The best order of 7 unequal ions in a linear harmonic trap

7 classical particles move on the x axis: 4 of kind A (charge q = 1, trap energy 0.5x²), 2 of kind B (charge q = 2, trap energy 0.5x²) and 1 of kind C (charge q = 6, trap energy 0.5x²). A pair at distance r adds qq′/r. Find the order in the ground state, and enclose its energy E₀.

Bounds, including the cost of other orders, are rounded outwards (lower ones down, upper ones up), and the closest rival's energy down and its slack up. Percentages come from the printed bounds.

Clusters first. Write each trap energy as kx²/2. The k total 7, so Lagrange's identity bounds the trap energy below by Σ_pairs kk′r²/14, and each pair can be minimized alone.
pair | number | energy | best r | minimum
AA | 6 | (1/14)r² + 1/r | 1.913 | 0.7841
AB | 8 | (1/14)r² + 2/r | 2.41 | 1.2447
AC | 4 | (1/14)r² + 6/r | 3.476 | 2.5892
BB | 1 | (1/14)r² + 4/r | 3.037 | 1.9759
BC | 2 | (1/14)r² + 12/r | 4.38 | 4.1100
So E₀ ≥ 35.21. The sum of a triple's three such pair energies has the minimum (certified as below) AAA 2.625 (×4), AAB 3.548 (×12), AAC 6.240 (×6), BAB 4.705 (×4), BAC 8.114 (×8), BBC 10.891 (×1). Each pair lies in 5 triples, and dividing the total by 5 gives E₀ ≥ 37.02. The 35 clusters of 4, divided by 10, give 38.51. The 21 clusters of 5, divided by 10, give 39.84.

In a fixed order each pair energy is convex in x′ − x, so it lies above its tangent at trial positions, a constant force qq′/r². The particles then decouple. With G the net force on one from the others, minimizing kx²/2 − Gx gives E ≥ E_trial − Σ (kx − G)²/(2k) for that whole order. Take BBAAAAC at −3.12, −1.72, −0.73, −0.04, 0.65, 1.41, 3.54. For each later particle, a row gives the distance, the pair energy and the force on that particle.
B₁ | 1.4, 2.85714, 2.0408 | 2.39, 0.83682, 0.3501 | 3.08, 0.64935, 0.2108 | 3.77, 0.5305, 0.1407 | 4.53, 0.4415, 0.0975 | 6.66, 1.8018, 0.2705
B₂ | 0.99, 2.0202, 2.0406 | 1.68, 1.19048, 0.7086 | 2.37, 0.84388, 0.3561 | 3.13, 0.63898, 0.2041 | 5.26, 2.28137, 0.4337
A₃ | 0.69, 1.44928, 2.1004 | 1.38, 0.72464, 0.5251 | 2.14, 0.46729, 0.2184 | 4.27, 1.40515, 0.3291
A₄ | 0.69, 1.44928, 2.1004 | 1.45, 0.68966, 0.4756 | 3.58, 1.67598, 0.4682
A₅ | 0.76, 1.31579, 1.7313 | 2.89, 2.07612, 0.7184
A₆ | 2.13, 2.8169, 1.3225
particle | G | kx | slack
B₁ | −3.1104 | −3.12 | 4.6×10⁻⁵
B₂ | −1.7023 | −1.72 | 0.00016
A₃ | −0.7823 | −0.73 | 0.0014
A₄ | −0.0244 | −0.04 | 0.00012
A₅ | 0.6726 | 0.65 | 0.00026
A₆ | 1.4044 | 1.41 | 1.6×10⁻⁵
C₇ | 3.5424 | 3.54 | 2.9×10⁻⁶
The rows' pair energies sum to 7.11711 + 6.97491 + 4.04636 + 3.81492 + 3.39191 + 2.8169, and the trap adds 14.08475. The minimum for BBAAAAC is therefore in [42.2448, 42.2469].

trial for BBAAAAC | lower | upper | gap/E₀
equal spacing 1.1 from −3.3, matched to the equilibrium | 11 | 47 | 85%
equilibrium rounded to 0.1 | 42.07 | 42.27 | 0.47%
equilibrium rounded to 0.01 | 42.2448 | 42.2469 | 0.0050%
equilibrium rounded to 0.001 | 42.246668 | 42.246719 | 0.00012%
Measured from the final upper bound, the cluster bounds leave 17%, 12%, 8.8% and 5.7%.

The closest rival, BAAAABC, taken at −2.86, −1.65, −0.92, −0.24, 0.45, 1.43, 3.79, has the unbalanced forces −4×10⁻⁵, −0.004, −0.0001, 0.01, −0.028, 0.005, 0.016, so it can't go below its energy less its slack, 42.687 − 0.001 = 42.686. Certifying all 54 orders (up to reflection) at their equilibria, in interval arithmetic, took 0.07 s. The table has the lowest 14 and the highest two.
rank | order | spacings | E, at least
1 | BBAAAAC | 1.40, 0.99, 0.69, 0.69, 0.76, 2.13 | 42.246715
2 | BAAAABC | 1.21, 0.73, 0.68, 0.69, 0.98, 2.36 | 42.687
3 | BABAAAC | 1.20, 0.91, 0.90, 0.70, 0.76, 2.13 | 42.910
4 | BAAABAC | 1.21, 0.73, 0.68, 0.89, 0.95, 2.14 | 43.123
5 | BAABAAC | 1.20, 0.73, 0.87, 0.89, 0.76, 2.13 | 43.188
6 | ABAAABC | 0.98, 0.97, 0.69, 0.69, 0.98, 2.36 | 44.08
7 | ABBAAAC | 0.96, 1.17, 0.90, 0.69, 0.76, 2.13 | 44.41
8 | ABAABAC | 0.97, 0.97, 0.69, 0.89, 0.95, 2.14 | 44.54
9 | ABABAAC | 0.97, 0.97, 0.88, 0.88, 0.76, 2.14 | 44.64
10 | AABAABC | 0.81, 0.87, 0.89, 0.69, 0.98, 2.36 | 44.87
11 | AAABABC | 0.81, 0.70, 0.84, 0.89, 0.99, 2.36 | 45.25
12 | AAAABBC | 0.81, 0.70, 0.67, 0.87, 1.20, 2.35 | 45.32
13 | AABABAC | 0.80, 0.87, 0.90, 0.90, 0.94, 2.14 | 45.35
14 | AABBAAC | 0.80, 0.86, 1.10, 0.88, 0.76, 2.13 | 45.50
53 | AAACBBA | 0.79, 0.69, 1.27, 1.65, 1.14, 0.91 | 55.01
54 | AABCBAA | 0.77, 0.83, 1.60, 1.60, 0.83, 0.77 | 56.10
The first equilibrium's energy is at most 42.246716. So 42.246715 ≤ E₀ ≤ 42.246716, and the ground state is BBAAAAC. Any inequivalent order costs at least 0.44 more, about 1.0% of E₀.